Sturmian bounds for Li₂H₄⁹⁺ as a square bipyramid

Nuclei 1–4 (charge 1) are at height z = 0, 0.56 from the z axis, at azimuths 0°, 90°, 180° and 270°; nucleus 5 (charge 3) is at (0,0,0.8); nucleus 6 (charge 3) is at (0,0,−0.8). They are held fixed. An electron in ℝ³, at distances r₁, …, r₆ from them, has H = −½Δ − 1/r₁ − 1/r₂ − 1/r₃ − 1/r₄ − 3/r₅ − 3/r₆ in atomic units. We enclose its ground energy E.

Bounds are rounded outwards (lower ones down, upper ones up), and the ratios Mv/v up for E's lower bound and down for its upper one. Gaps and percentages of −E come from the printed bounds.

The point group D₄h makes the sites within {1–4} and {5,6} equivalent. The table gives the distances Rᵢⱼ, the potential of the other charges Zⱼ, and ⟨H⟩ (rounded up) in each nucleus's own 1s orbital. Distances, overlaps and matrices are shown rounded, but used unrounded.
site | to 1 | to 2 | to 3 | to 4 | to 5 | to 6 | Σ Zⱼ/Rᵢⱼ | 1s energy
1 | 0 | 0.792 | 1.12 | 0.792 | 0.977 | 0.977 | 9.56 | −7.20
5 | 0.977 | 0.977 | 0.977 | 0.977 | 0 | 1.6 | 5.97 | −10.4
Site 5 gives E ≤ −10.4, and merging all 10 units of charge gives E ≥ −50.

In the inner product of −½Δ + k²/2, k/rᵢ = Σₙ Pᵢₙ/n, where Pᵢₙ projects on the n² Sturmians of shell n about site i (hydrogen orbitals, all with exponent k). So H ≥ −k²/2 exactly when K = Σ ZᵢPᵢₙ/n is at most k (Birman–Schwinger). Past shell N, replacing 1/n by 1/(N+1) raises K and gives a lower bound on E, while replacing it by 0 gives an upper bound. As Σₙ Pᵢₙ = 1, either leaves a finite matrix.

For N = 1, K ≤ 5 + ½Σ ZᵢPᵢ₁, and that sum's nonzero eigenvalues are those of Mᵢⱼ = S(Rᵢⱼ)Zⱼ, with the overlap S(R) = (1+kR)e^(−kR). For a positive v, the top one lies between the least and greatest (Mv)ᵢ/vᵢ (Collatz–Wielandt). At k = 6.6, S(0.792) = 0.033, S(0.977) = 0.012, S(1.12) = 0.0052 and the rest are under 0.0005. Here are M, with its columns summed over equivalent sites, and a v:
M | 1–4 | 5,6 | v | Mv/v
1 | 1.072 | 0.071 | 1 | 1.143
5 | 0.047 | 3.001 | 1 | 3.049
So K ≤ 5 + 3.049/2 ≤ 6.6, and E ≥ −21.78.
For the upper bound, K ≥ Σ ZᵢPᵢ₁. At k = 3.35, S(0.792) = 0.257, S(0.977) = 0.162, S(1.12) = 0.112 and S(1.6) = 0.030. Here are M, with its columns summed over equivalent sites, and a v:
M | 1–4 | 5,6 | v | Mv/v
1 | 1.626 | 0.973 | 1 | 3.571
5 | 0.648 | 3.090 | 2 | 3.413
So K reaches 3.413 ≥ 3.35, and E ≤ −5.61125.

For N = 2, K ≤ 10/3 + Σ Zᵢ(2Pᵢ₁/3 + Pᵢ₂/6). The ground state is positive, hence symmetric, which leaves 6 functions: the 1s, the 2s and the 2p that points away from the centroid, each summed over equivalent sites and divided by the root of their number. With w = kR, overlaps along a bond are e^(−w) times −2w²/3 (1s, 2s), 1+w−2w²/3+w³/3 (2s, 2s), 2w(1+w)/3 (1s, facing 2p), w(1+w−w²)/3 (2s, facing 2p), 1+w−w³/3 (parallel 2pσ) and 1+w+w²/3 (2pπ). At k = 5.4, let G be the Gram matrix, and d be 5.4 − 10/3 divided by 2Zᵢ/3 or Zᵢ/6. Then G ≤ diag(d) proves K ≤ k.
G | 1s on 1–4 | 2s on 1–4 | 2p on 1–4 | 1s on 5,6 | 2s on 5,6 | 2p on 5,6 | d
1s on 1–4 | 1.163 | −0.396 | −0.363 | 0.091 | −0.269 | −0.262 | 3.1
2s on 1–4 | −0.396 | 1.665 | 0.505 | −0.269 | 0.531 | 0.450 | 12.4
2p on 1–4 | −0.363 | 0.505 | 1.604 | −0.183 | 0.315 | 0.396 | 12.4
1s on 5,6 | 0.091 | −0.269 | −0.183 | 1.002 | −0.009 | −0.010 | 31/30
2s on 5,6 | −0.269 | 0.531 | 0.315 | −0.009 | 1.031 | 0.033 | 62/15
2p on 5,6 | −0.262 | 0.450 | 0.396 | −0.010 | 0.033 | 1.036 | 62/15
diag(d) − G has the positive pivots 1.94, 10.7, 10.7, 0.0152, 2.88 and 2.86, so E ≥ −14.58.

More shells, with k tuned, give these bounds in interval arithmetic. Only functions invariant under D₄h are needed, as the ground state is positive.
N | functions | tail 10/(N+1) | lower | upper | gap/(−E) | time
1 | 2 | 5 | −21.2 | −5.7 | 135% | 30 ms
2 | 6 | 10/3 | −14.5 | −8.2 | 55% | 20 ms
3 | 13 | 5/2 | −12.4 | −10.2 | 19% | 20 ms
4 | 23 | 2 | −11.84 | −11.04 | 7.0% | 20 ms
6 | 58 | 10/7 | −11.60 | −11.34 | 2.3% | 30 ms
8 | 116 | 10/9 | −11.55 | −11.42 | 1.1% | 30 ms
12 | 327 | 10/13 | −11.511 | −11.470 | 0.36% | 0.2 s
16 | 704 | 10/17 | −11.503 | −11.483 | 0.17% | 1.1 s
20 | 1295 | 10/21 | −11.500 | −11.488 | 0.10% | 4.2 s
From N = 12 to 20 the gap falls like N^−2.4. The upper bound passes site 5's −10.4 by N = 4. An uncertified Ritz calculation in 312 Gaussians gives −11.495.

A cut only misprices the weight beyond it. Here, uncertified, are the N = 20 trial state's weights ⟨Pᵢₙ⟩ in percent, the Gaussians' ⟨1/rᵢ⟩ = −∂E/∂Zᵢ, and the same derivative of the N = 2 lower bound.
site | n=1 | 2 | 3 | 4 | 5 | n>5 | ⟨1/rᵢ⟩ | at N=2
1 | 11.2 | 32.3 | 34.1 | 12.2 | 3.4 | 6.8 | 1.34 | 1.76
5 | 28.6 | 18.6 | 19.3 | 15.7 | 7.9 | 9.9 | 1.59 | 3.36
So ⟨−½Δ⟩ ≈ −11.50 + 4×1.34 + 6×1.59 ≈ 3.4. Cutting only some sites from 16 shells to 2 drops the lower bound from −11.51 to −12.69 for {5,6} (10% of −E) and −12.15 for {1–4} (5.6%).

Taking one nucleus away, with the others fixed, releases its repulsion less the rise in E:
removed | N | new E | repulsion lost | net energy released
1 | 12 | [−10.253, −10.207] | [9.562, 9.563] | [8.269, 8.328]
5 | 16 | [−8.863, −8.849] | [17.913, 17.914] | [15.262, 15.289]
Losing nucleus 5 provably releases most among these.